Exact dimer ground states of a spin-1 chain with one dimer per cell

Each cell n ∈ ℤ has spins aₙ and bₙ of length 1 (ħ = 1), in that order. With Tₙ = aₙ + bₙ,

H = D + λV, D = Σₙ 0.5 Tₙ², V = Σₙ [bₙ·Tₙ₊₁ + aₙ₊₁·Tₙ + 2 aₙ₊₂·Tₙ].

Singlets on these dimers have energy 0. Bracket the range −λ₋ ≤ λ ≤ λ₊ in which no state is lower.

Bounds are rounded outwards (lower ones down, upper ones up), but values after ≈ are rounded to the nearest. Percentages come from the printed bounds.

If C is a spin, or a sum of spins, outside a dimer of total spin T, and has length at most ℓ, then −r T²/2 ≤ C·T ≤ ℓ T²/2, with r = 1 for ℓ = ½ and ℓ + 1 otherwise, the triplet being the worst case. H ≥ 0 as long as each dimer's term in D pays for its terms in λV.

For λ > 0, the terms of V, grouped by dimer, obey (bₙ₋₁ + aₙ₊₁ + aₙ₊₂)·Tₙ + aₙ₊₂·Tₙ ≥ −(4 + 2) Tₙ²/2, so λ₊ ≥ 1/6. H is also the sum of the translates of

0.26 T₁² + 0.06 T₂² + 0.18 T₃² + λ[0.2 b₁·T₂ + 0.8 b₂·T₃ + 0.46 a₂·T₁ + 0.54 a₃·T₂ + 2 a₃·T₁],

which on a₁…b₃ first turns negative at |λ| = 0.2109 for total spin 0, 0.2005 for 1, 0.2367 for 2 and 0.3066 for 3 (and no sooner for any other), so λ₊ ≥ 0.2.

Any state with ⟨λV⟩ < 0 wins once |λ| > ⟨D⟩/|⟨V⟩|. Trial states that gained little or nothing are left out. As a product state that repeats every cell, couple b₁ with a₂ to a singlet, so that ⟨b₁·a₂⟩ = −2. Per cell this has ⟨D⟩ = 2 and ⟨V⟩ = −4, so λ₊ ≤ 1/2. The best state of a finite run, with singlets elsewhere, gives λ₊ ≤ 0.3818 on a₁…b₃ (total spin 1) and 0.3245 on a₁…b₄ (1). Matrix-product states of bond dimension χ give λ₊ ≤ 0.7461/2.3339 ≤ 0.3197 (χ = 4), 0.4981/1.8708 ≤ 0.2663 (χ = 8), 0.4477/1.7949 ≤ 0.2495 (χ = 16) and 0.4571/1.8484 ≤ 0.2473 (χ = 32). Sharing each term among its copies in a cluster, equally or optimally, gives these lower bounds on λ₊:

best cluster tried of each length | equal shares | optimized | short of 0.2473 by | time
a₁…a₃ | 0.122 | 0.169 | 32% | 0.04 s
a₁…b₃ | 0.156 | 0.200 | 19% | 0.1 s
a₁…a₄ | 0.151 | 0.202 | 18% | 0.5 s
a₁…b₄ | 0.193 | 0.2129 | 14% | 4 s

So 0.2129 ≤ λ₊ ≤ 0.2473. The lower bound comes from the row a₁…b₄, and the upper from the state with χ = 32, by separate certificates that are not printed.

For λ < 0, the terms of −V, grouped by dimer, obey −(bₙ₋₁ + aₙ₊₁ + aₙ₊₂)·Tₙ − aₙ₊₂·Tₙ ≥ −(3 + 1) Tₙ²/2, so λ₋ ≥ 1/4. H is also the sum of the translates of

0.325 T₁² + 0.125 T₂² + 0.05 T₃² + λ[0.55 b₁·T₂ + 0.45 b₂·T₃ + 0.6 a₂·T₁ + 0.4 a₃·T₂ + 2 a₃·T₁],

which on a₁…b₃ first turns negative at |λ| = 0.2856 for total spin 1, 0.2867 for 2, 0.2986 for 3 and 0.3175 for 4 (and no sooner for any other), so λ₋ ≥ 0.285.

As a product state that repeats every cell, point a₁, b₁ up. Per cell this has ⟨D⟩ = 3 and ⟨V⟩ = 8, so λ₋ ≤ 3/8 ≈ 0.3750. Matrix-product states give λ₋ ≤ 1.4181/4.0404 ≤ 0.351 (χ = 8), 0.8217/2.4574 ≤ 0.3344 (χ = 16) and 0.7960/2.4292 ≤ 0.3277 (χ = 32). The shares printed above for a₁…b₃ are rounded, so its optimized bound below is higher. Clusters give these lower bounds on λ₋:

best cluster tried of each length | equal shares | optimized | short of 0.3277 by | time
a₁…a₃ | 0.234 | 0.279 | 15% | 0.03 s
a₁…b₃ | 0.212 | 0.286 | 13% | 0.07 s
a₁…a₄ | 0.254 | 0.290 | 12% | 0.4 s
a₁…b₄ | 0.249 | 0.293 | 11% | 5 s

So 0.293 ≤ λ₋ ≤ 0.3277. The lower bound comes from the row a₁…b₄, and the upper from the state with χ = 32, by separate certificates that are not printed.